Ground-state bootstrap of a soft mode with three components

On the whole of ℝ³, with ħ = 1, H = ½(p_x² + p_y² + p_z²) + V and
  V = −2(x² + y² + z²) + (x² + y² + z²)² + (x²y² + x²z² + y²z²).
Bound the ground energy E₀ on both sides.

Bounds, including derived ones, are rounded outwards (lower ones down, upper ones up). Widths, growth factors and percentages come from the printed numbers, and keep two significant digits.

Expanded, V = x⁴ + 3x²y² + 3x²z² + y⁴ + 3y²z² + z⁴ − 2x² − 2y² − 2z². The ground state is invariant under z → −z, y → −y, x → −x, (y, z) → (z, y) and (x, y) → (y, x). The partial derivatives of V are
  V_x = 4x³ + 6xy² + 6xz² − 4x
  V_y = 6x²y + 4y³ + 6yz² − 4y
  V_z = 6x²z + 6y²z + 4z³ − 4z
Stationarity, ⟨[H, O]⟩ = 0, gives
  O = xp_x: ⟨p_x²⟩ = 4⟨x⁴⟩ + 6⟨x²y²⟩ + 6⟨x²z²⟩ − 4⟨x²⟩
So E₀ = ⟨ε⟩, with ε = 3x⁴ + 9x²y² + 9x²z² + 3y⁴ + 9y²z² + 3z⁴ − 4x² − 4y² − 4z².

Every state has ⟨O†O⟩ ≥ 0, and the ground state also has ⟨O†[H, O]⟩ ≥ 0, as O cannot lower its energy. For O = ∂_x + W, with a polynomial W, these are ⟨P⟩ ≥ 0 and ⟨N⟩ ≥ 0, where
  P = xV_x + W² − W_x, N = ½V_xx − 2WV_x + 0.5|∇W|², and likewise in the other variables.

From below:
  O = ∂_x + 1.1x: P₁ = 4x⁴ + 6x²y² + 6x²z² − 2.79x² − 1.1
  O = ∂_y + 1.1y: P₂ = 6x²y² + 4y⁴ + 6y²z² − 2.79y² − 1.1
  O = ∂_z + 1.1z: P₃ = 6x²z² + 6y²z² + 4z⁴ − 2.79z² − 1.1
  ε − 0.5P₁ − 0.5P₂ − 0.5P₃ = x⁴ + 3x²y² + 3x²z² + y⁴ + 3y²z² + z⁴ − 2.605x² − 2.605y² − 2.605z² + 1.65
This equals −0.1 + 1.02x²y² + 1.02x²z² + 1.02y²z² + vᵀGv, where the positive pivots of G's Gaussian elimination show that it is a sum of squares:
  v = (z², y², x², 1), G = [1, 0.99, 0.99, −1.3025; 0.99, 1, 0.99, −1.3025; 0.99, 0.99, 1, −1.3025; −1.3025, −1.3025, −1.3025, 1.75], pivots ≈ 1.0, 0.020, 0.015, 0.042
Hence E₀ ≥ −0.1.

From above:
  O = ∂_x + 3.1x: N₄ = −24.8x⁴ − 37.2x²y² − 37.2x²z² + 30.8x² + 3y² + 3z² + 2.805
  O = ∂_y + 3.1y: N₅ = −37.2x²y² − 24.8y⁴ − 37.2y²z² + 3x² + 30.8y² + 3z² + 2.805
  O = ∂_z + 3.1z: N₆ = −37.2x²z² − 37.2y²z² − 24.8z⁴ + 3x² + 3y² + 30.8z² + 2.805
  −ε − 0.13N₄ − 0.13N₅ − 0.13N₆ = 0.224x⁴ + 0.672x²y² + 0.672x²z² + 0.224y⁴ + 0.672y²z² + 0.224z⁴ − 0.784x² − 0.784y² − 0.784z² − 1.09395
This equals −1.8 + 0.23x²y² + 0.23x²z² + 0.23y²z² + vᵀGv:
  v = (z², y², x², 1), G = [0.224, 0.221, 0.221, −0.392; 0.221, 0.224, 0.221, −0.392; 0.221, 0.221, 0.224, −0.392; −0.392, −0.392, −0.392, 0.70605], pivots ≈ 0.22, 0.0060, 0.0045, 0.014
Hence E₀ ≤ 1.8.

Give weight 1 to x, y and z and weight 2 to each momentum. Both conditions, for all O up to a total weight, and stationarity, for products of two such O, form a semidefinite program in the moments. Its least and greatest ⟨H⟩ bound E₀, and its duals are checked exactly. The width between the bounds is relative to the zero-point energy, E₀ − min V ≈ 1.95.

constraints | free moments | lower | upper | width | seconds
⟨V⟩ with position moments only | 3 | −1.0001 | none | — | 0.02
weight 2, without ⟨O†[H, O]⟩ ≥ 0 | 3 | −0.05 | none | — | 0.04
weight 2 (13 operators) | 3 | −0.05 | 1.78 | 0.94 | 0.06
weight 3 (32 operators) | 7 | 0.929 | 1.22 | 0.15 | 0.2
weight 4 (71 operators) | 13 | 0.94934 | 0.9593 | 0.0051 | 0.3
weight 5 (140 operators) | 22 | 0.9495690 | 0.949598 | 1.5×10⁻⁵ | 0.7
weight 6 (259 operators) | 36 | 0.94957005 | 0.94957037 | 1.6×10⁻⁷ | 2

Trial states give E₀ ≤ 1.018 (Hartree product) and E₀ ≤ 0.94957007 (24 oscillator states a variable). The bootstrap's upper bound passes the first at weight 4.

With constraints left out at weight 4, each bound's distance from the opposite end of the best interval, [0.94957005, 0.94957007], grows by the factor in brackets:

restriction | lower | upper
momenta appear in no product | 0.906 (×190) | 1.76 (×83)
no product of two momenta | 0.9480 (×6.8) | 0.961 (×1.2)
no O above weight 2 mixes variables | 0.53 (×1800) | 1.57 (×64)
⟨O†O⟩ only without momenta | 0.11 (×3600) | 1.27 (×33)
⟨O†O⟩ only to weight 3 | 0.933 (×72) | 1.061 (×11)

The same constraints bound other means. The further columns are uncertified.

mean of | certified at weight 4 | a loose optimum at weight 2, without ⟨O†[H, O]⟩ ≥ 0 | Hartree product state
x² | [0.3139, 0.3173] | 0.4406 | 0.30
x²y² | [0.0843, 0.0858] | 0 within 10⁻⁴ | 0.091
x⁴ | [0.2682, 0.2741] | 0.5825 | 0.24
p_x² | [0.8432, 0.8478] | 0.57 | 0.85

The loose optimum has ⟨x⁴⟩/⟨x²⟩² = 3.00, while the true ratio is in [2.66, 2.79]. The covariance of x² and y² is in [−0.0164, −0.0127], so they are anticorrelated. A Gaussian with variances 0.29, 0.29 and 0.29 gives E₀ ≤ 1.067, above the best upper bound by 6.0% of the zero-point energy.